The mass polarization in the lowest ⁴P° level of Ar¹⁵⁺, from bounds on energies

Ar¹⁵⁺ has three electrons around a clamped point nucleus of charge Z = 18. In the continuum, H = Σᵢ(pᵢ²/2 − 18/rᵢ) + Σᵢ<ⱼ 1/rᵢⱼ hartree. The sector ⁴P° has spin 3/2, L = 1 and odd parity, with multiplets at E₁ ≤ E₂ ≤ …. Enclose the mean of A = Σᵢ<ⱼ pᵢ·pⱼ in the exact state at E₁.

Bounds, including those on the percentage change in the shift, are rounded outwards (lower ones down, upper ones up). Widths and that change come from the printed bounds.

Let E(s) be the lowest ⁴P° level of H + sA. Using the exact state as a trial function for it gives E(s) ≤ E₁ + s⟨A⟩. So an upper bound on E₁ and a lower bound on E(s) confine ⟨A⟩, from below if s > 0 and from above if s < 0. With 300 Gaussians exp(−Σ aᵢⱼ rᵢ·rⱼ) times one component of a vector u, with u linear in the rᵢ, projected on ⁴P°, E₁ ≤ −233.407273. That state has ⟨A⟩ = −21.66, which isn't a bound. A separate calculation gives E₁ ≥ −233.408 and E₂ ≥ −213.900.

With T the kinetic energy, (Σpᵢ)² ≥ 0 gives A ≥ −T, and Σ(pᵢ − pⱼ)² ≥ 0 gives A ≤ 2T. The virial theorem has ⟨T⟩ = −E₁, so for free −233.408 ≤ ⟨A⟩ ≤ 466.816.

Temple's inequality for H + sA needs a lower bound ρ on its second level. The kinetic energy T + sA is at least (1 − s)T for s > 0, and (1 − 2|s|)T for s < 0. By dilation, −213.900 divided by the same factor will do. It sinks to −233.407273 at s = 0.084 and s = −0.042, which limits the steps. We reoptimize the Gaussians for each s, and use the form of the inequality that weights the residual by inverse kinetic energy, in ball arithmetic. The sixth column is the width of E(s)'s enclosure divided by the size of s.
s | ρ | E(s) ≤ | E(s) ≥ | ⟨A⟩ | width per step | seconds
−0.02 | −222.813 | −232.997508 | −232.998148 | ≤ −20.45 | 0.032 | 17
−0.005 | −216.061 | −233.300459 | −233.300760 | ≤ −21.302 | 0.060 | 15
−0.002 | −214.760 | −233.364195 | −233.364466 | ≤ −21.403 | 0.14 | 15
−0.0005 | −214.115 | −233.396459 | −233.396738 | ≤ −21.070 | 0.56 | 13
0.0005 | −214.008 | −233.418117 | −233.418390 | ≥ −22.234 | 0.55 | 14
0.002 | −214.329 | −233.450826 | −233.451084 | ≥ −21.906 | 0.13 | 15
0.005 | −214.975 | −233.517045 | −233.517315 | ≥ −22.009 | 0.054 | 17
0.02 | −218.266 | −233.864346 | −233.864753 | ≥ −22.88 | 0.020 | 16

The best steps are 0.002 and −0.002, so −21.906 ≤ ⟨A⟩ ≤ −21.403, a width of 0.22% of the kinetic energy. At s = 0 the same inequality gives E₁ ≥ −233.407553, a width of only 2.8×10⁻⁴. The upper bounds at s = 0 and ±0.02 bend as −59s², so a step costs about 59|s| + 2.8×10⁻⁴/|s|. That is least at |s| = 0.0022, where the two sides add up to 0.51, against the actual 0.50.

To first order a nucleus of mass M shifts the level by ⟨(Σpᵢ)²⟩/2M = (−E₁ + ⟨A⟩)/M. With −233.407553 ≤ E₁ ≤ −233.407273, the numerator lies in [211.50, 212.01]. In this level, 1s2s2p at large Z, the momenta are proved to be opposed on average, which takes 9.16 to 9.39% from the shift that reduced masses alone would give.